Consistent marginals for the spin-1 XY chain

Each site n ∈ ℤ has a spin Sₙ of length 1 (ħ = 1), and

H = Σₙ [−SˣₙSˣₙ₊₁ − 0.5 SʸₙSʸₙ₊₁].

Bound the ground-state energy per site, e, by requiring a cluster's density matrix to look translation invariant.

Gaps and percentages come from the printed, rounded numbers, unless stated otherwise.

On S₁S₂S₃, sharing each term equally among its copies gives

K = −(1/2) (Sˣ₁Sˣ₂ + Sˣ₂Sˣ₃) − (1/4) (Sʸ₁Sʸ₂ + Sʸ₂Sʸ₃),

whose translates add up to H. The sectors of K begin at −1.031 for even parity of the number of steps down from all spins up and −1.03716 for odd. The lowest is a root of 16λ⁴ − 20λ² + 3. So e ≥ −1.03716 (bounds are verified and rounded outwards). Averaged over translations, the true state has the same reduced density matrix (marginal) on S₁S₂ and S₂S₃, and minimizing ⟨K⟩ under that condition raises the bound to −1.03192. To see what matters, each row below requires one more operator to have the same mean on all its copies in the cluster. Each was picked for its gain and simplicity, from up to 13 tried at that step.

operator | copies' means in the previous optimal density matrix | e ≥ | part of the full gain so far
(Sˣₙ)² | 0.974, 0.958, 0.974 | −1.03215 | 96%
(Sᶻₙ)² | 0.478, 0.492, 0.478 | −1.03192 | 100%

The multipliers of these conditions add terms that cancel between translates. Rounded, they give the certificate

K′ = −0.5 Sˣ₁Sˣ₂ − 0.5 Sˣ₂Sˣ₃ − 0.25 Sʸ₁Sʸ₂ − 0.25 Sʸ₂Sʸ₃ + 0.25 (Sˣ₁)² − 0.5 (Sˣ₂)² + 0.25 (Sˣ₃)².

The multiplier of (Sᶻₙ)² rounds to zero. The sectors of K′ begin at −1.025 for even parity and −1.032172 for odd. So e ≥ −1.03218. The last row's −1.03192 uses the multipliers before rounding, in a separate certificate.

On S₁…S₄, equal shares give −1.03080, and equal marginals on S₁S₂S₃ and S₂S₃S₄ give −1.02411.

operator | copies' means in the previous optimal density matrix | e ≥ | part of the full gain so far | lost if only this row is dropped (from unrounded values)
(Sˣₙ)²(Sˣₙ₊₁)² | 0.970, 0.952, 0.970 | −1.02434 | 97% | 86%
(Sᶻₙ)²(Sᶻₙ₊₁)² | 0.260, 0.252, 0.260 | −1.02426 | 98% | 2%
(Sᶻₙ)² | 0.490, 0.497, 0.497, 0.490 | −1.02420 | 99% | 0.9%

Rounded, the multipliers of these conditions give

K″ = −0.34 Sˣ₁Sˣ₂ − 0.32 Sˣ₂Sˣ₃ − 0.34 Sˣ₃Sˣ₄ − 0.16 Sʸ₁Sʸ₂ − 0.18 Sʸ₂Sʸ₃ − 0.16 Sʸ₃Sʸ₄ + 0.28 (Sˣ₁)²(Sˣ₂)² − 0.56 (Sˣ₂)²(Sˣ₃)² + 0.28 (Sˣ₃)²(Sˣ₄)² + 0.02 (Sᶻ₁)²(Sᶻ₂)² − 0.04 (Sᶻ₂)²(Sᶻ₃)² + 0.02 (Sᶻ₃)²(Sᶻ₄)².

The multiplier of (Sᶻₙ)² rounds to zero. The sectors of K″ begin at −1.024352 for even parity and −1.023 for odd. So e ≥ −1.02436. The last row's −1.02420 uses the multipliers before rounding, and the full −1.02411 uses all the conditions, in separate certificates.

Matrix-product states of bond dimension χ give e ≤ −1.02181 (χ = 2) and −1.02197 (χ = 4 to 32). The best product state found has −1.00000, so the correlation energy is about 0.02197. The table's three lower bounds impose no condition, equal means for the terms of H, and equal marginals. The gap from the third to −1.02197 is given relative to the correlation energy.

cluster | states | no condition | terms of H | marginals | gap | time
S₁S₂ | 9 | −1.119 | −1.119 | −1.119 | 442% | 0.02 s
S₁S₂S₃ | 27 | −1.03716 | −1.03716 | −1.03192 | 45% | 0.03 s
S₁…S₄ | 81 | −1.03080 | −1.0251 | −1.02411 | 9.7% | 0.07 s
S₁…S₅ | 243 | −1.0279 | −1.0231 | −1.02240 | 2.0% | 2 s

Hence −1.02240 ≤ e ≤ −1.02197. The lower bound comes from the marginals on S₁…S₅, by a separate certificate that is not printed. On S₁…S₅, operators outside H close 62% of the gap left at −1.0231.

uncertified mean | optimum on 3 spins | on 5 | trial state
SˣₙSˣₙ₊₁ | 0.951 | 0.973 | 0.975
SʸₙSʸₙ₊₁ | 0.161 | 0.098 | 0.093
(Sˣₙ)² | 0.969 | 0.983 | 0.984
(Sᶻₙ)² | 0.485 | 0.496 | 0.496

The optimum has entropy under 0.01 bits on S₁S₂S₃ but 1.17 on S₁S₂, a drop that no translation-invariant state can have. On S₁…S₅ the drop is 1.1 bits.

With coefficient g on O = SʸₙSʸₙ₊₁, equal marginals within S₁…S₄ and freshly optimized trial states with χ ≤ 16 give:

g | e ≥ | e ≤ | product state | gap | ⟨O⟩ at the optimum | in the trial state
−0.25 | −1.00539 | −1.00527 | −1.00000 | 2.3% | 0.045 | 0.043
−0.5 | −1.02411 | −1.02197 | −1.00000 | 9.7% | 0.112 | 0.093
−0.75 | −1.069 | −1.053 | −1.000 | 30% | 0.266 | 0.167
−1 | −1.173 | −1.116 | −1.000 | 49% | 0.586 | 0.486
−1.5 | −1.574 | −1.561 | −1.500 | 21% | 0.917 | 0.949